Contact forces on a line: energy bounds for AAAABC with masses 1 : 2 : 1

Particles on a continuous line, at zero total momentum, have H = Σpᵢ²/2mᵢ − Σgᵢⱼ δ(xᵢ − xⱼ), with ħ = 1, masses m_A = 1, m_B = 2 and m_C = 1, and couplings g_AA = 3, g_AB = 2, g_AC = 1 and g_BC = 1. Like particles are bosons. Bound the bottom E of the spectrum of AAAABC, and test its stability.

Bounds given as decimals are rounded outwards (lower ones down, upper ones up), and decimal values of ε down. Percentages come from the printed numbers.

Pairs. If the kinetic energy is shared out as Σaᵢⱼpᵢⱼ², with pᵢⱼ conjugate to xᵢ − xⱼ, each attractive pair contributes at least −g²/4a. With μ the reduced mass, the naive a = 1/(10μ) drops the pairs' overall motion, and Hall and Post's a = (mᵢ + mⱼ)/(2μΣm) does not. Their optimized version also mixes spectators' momenta into each pᵢⱼ (particles are numbered alphabetically). Percentages are gaps to the best upper bound, relative to its size.
The attractive pairs AA, AB, AC and BC get a = (1/5, 3/20, 1/5, 3/20) and E ≥ 6 × (−45/4) + 4 × (−20/3) + 4 × (−5/4) − 5/3 = −605/6 (131%), or a = (2/7, 9/28, 2/7, 9/28) and E ≥ 6 × (−63/8) + 4 × (−28/9) + 4 × (−7/8) − 7/9 = −2303/36 (47%). With p₁₂ = (p₁ − p₂)/2, p₁₅ = (p₁ − p₅)/2 − (1/24)(p₂ + p₃ + p₄) − (1/12)p₆, p₁₆ = (p₁ − p₆)/2 + (6/25)(p₂ + p₃ + p₄) + (11/50)p₅ and p₅₆ = (p₅ − p₆)/2 + (13/46)(p₁ + p₂ + p₃ + p₄), the shares can be a = (0.41257, 0.25572, 0.18329, 0.19232), rounded down, and E ≥ −55.12 (27%).

Orderings. Cut space into the orderings of the particles, and split each contact's g into shares y and y′ for the two orderings that meet there. In one ordering, give the particles numbers u that step up by y from left to right. Completing the squares |∂ᵢΨ + 2mᵢuᵢΨ|², with Σmu shifted to 0, absorbs those shares and leaves the energy ε = −2[Σmu² − (Σmu)²/Σm], so E ≥ min ε. One choice is y = g/2. Another is Barta's, 2mᵢuᵢ = −∂ᵢ ln ψ for ψ = exp(−Σκᵢⱼ|xᵢ − xⱼ|) with κ = μg, and then ε is ψ's local energy. Mirror images are counted together.
Here κ = 3/2 (AA), 4/3 (AB), 1/2 (AC) and 2/3 (BC).
ordering | ε for y = g/2 | 2mu from ψ | its ε
AAAABC | −440/7 | −19/3, −10/3, −1/3, 8/3, 14/3, 8/3 | −344/9
AAAACB | −388/7 | −19/3, −10/3, −1/3, 8/3, 4/3, 6 | −352/9
AAABAC | −321/7 | −19/3, −10/3, −1/3, 2, 16/3, 8/3 | −400/9
AAABCA | −271/7 | −19/3, −10/3, −1/3, 2, 5/3, 19/3 | −433/9
AAACAB | −285/7 | −19/3, −10/3, −1/3, 1/3, 11/3, 6 | −373/9
AAACBA | −35 | −19/3, −10/3, −1/3, 1/3, 10/3, 19/3 | −437/9
AABAAC | −311/7 | −19/3, −10/3, −2/3, 7/3, 16/3, 8/3 | −416/9
AABACA | −201/7 | −19/3, −10/3, −2/3, 7/3, 5/3, 19/3 | −449/9
AABCAA | −206/7 | −19/3, −10/3, −2/3, 2/3, 10/3, 19/3 | −464/9
AACAAB | −299/7 | −19/3, −10/3, −2/3, 2/3, 11/3, 6 | −376/9
AACABA | −27 | −19/3, −10/3, −2/3, 2/3, 10/3, 19/3 | −440/9
ABAAAC | −381/7 | −19/3, −10/3, −2/3, 7/3, 16/3, 8/3 | −392/9
ABAACA | −251/7 | −19/3, −10/3, −2/3, 7/3, 5/3, 19/3 | −425/9
ACAAAB | −381/7 | −19/3, −5/3, −7/3, 2/3, 11/3, 6 | −361/9
BAAAAC | −531/7 | −6, −11/3, −2/3, 7/3, 16/3, 8/3 | −328/9
Halving is limited by BAAAAC, where u = (0, 1, 5/2, 4, 11/2, 6) and E ≥ −2[179/2 − 19²/7] = −531/7 (74%). Barta's choice is limited by AABCAA, and gives E ≥ −464/9 (18%).

Best shares. Maximizing min ε, with y + y′ ≥ g at each contact, is a convex problem, whose solution is rounded here. The last column compares its multipliers with the orderings' probabilities in the best one-term trial state, each rounded so that they add up to 1.
ordering | y | ε | probability
AAAABC | 1.5, 1.5, 1.5, 0.172, 0.186 | −43.71 | 0.102 / 0.109
AAAACB | 1.5, 1.5, 1.5, −0.359, 0.814 | −43.69 | 0.047 / 0.051
AAABAC | 1.5, 1.5, 0.761, 1.828, −0.861 | −43.69 | 0.110 / 0.108
AAABCA | 1.5, 1.5, 0.708, 0.359, 1.861 | −43.70 | 0.060 / 0.054
AAACAB | 1.5, 1.5, 0.429, 1.359, 0.158 | −43.67 | 0.039 / 0.041
AAACBA | 1.5, 1.5, 0.407, 0.641, 1.842 | −43.71 | 0.049 / 0.044
AABAAC | 1.5, 1.345, 1.239, 1.5, −0.93 | −43.70 | 0.110 / 0.108
AABACA | 1.5, 1.311, 1.292, −0.139, 1.93 | −43.69 | 0.060 / 0.054
AABCAA | 1.5, 1.269, 0.5, 1.139, 1.5 | −43.70 | 0.052 / 0.046
AACAAB | 1.5, 1.229, 0.571, 1.5, 0.123 | −43.71 | 0.039 / 0.041
AACABA | 1.5, 1.193, 0.593, 0.731, 1.877 | −43.70 | 0.048 / 0.044
ABAAAC | 1.927, 0.655, 1.5, 1.5, −0.987 | −43.70 | 0.101 / 0.104
ABAACA | 1.905, 0.689, 1.5, −0.193, 1.987 | −43.68 | 0.056 / 0.052
ACAAAB | 2.033, −0.229, 1.5, 1.5, 0.095 | −43.70 | 0.045 / 0.048
BAAAAC | 0.073, 1.5, 1.5, 1.5, −1.033 | −43.69 | 0.082 / 0.096
So E ≥ −43.71, and with six decimals in y, E ≥ −43.70 (0.32%, 0.1 s).

Upper bounds. The state exp(−Σ c × gap between neighbours) is continuous if each rate c depends only on the two groups that the gap separates, and an ordering then has weight Π1/c, as does its mirror image.
Barta's ψ has c = 19/3 (A|AAABC), 6 (B|AAAAC), 8/3 (C|AAAAB), 29/3 (AA|AABC), 29/3 (AB|AAAC), 8 (AC|AAAB), 22/3 (BC|AAAA), 10 (AAA|ABC) and 31/3 (AAB|AAC), and the weighted mean of its ε gives E ≤ −43.28. Rates (6.2, 6.7, 3.1, 9.6, 10, 8.2, 8.1, 10, 10) give −43.36, and a sum of six such terms gives −43.56 (10 s).

Result. The same method bounds the fragments, whose energies are the break-up thresholds. For the whole cluster, −43.70 ≤ E ≤ −43.56. The thresholds obey E(AAAAB) ≥ −37.71, E(AAAAC) ≥ −26.33, E(AAAA) + E(BC) ≥ −22.84 and E(AAABC) ≥ −21.81, and the rest are no lower than the last, so AAAABC is stable by at least 5.8.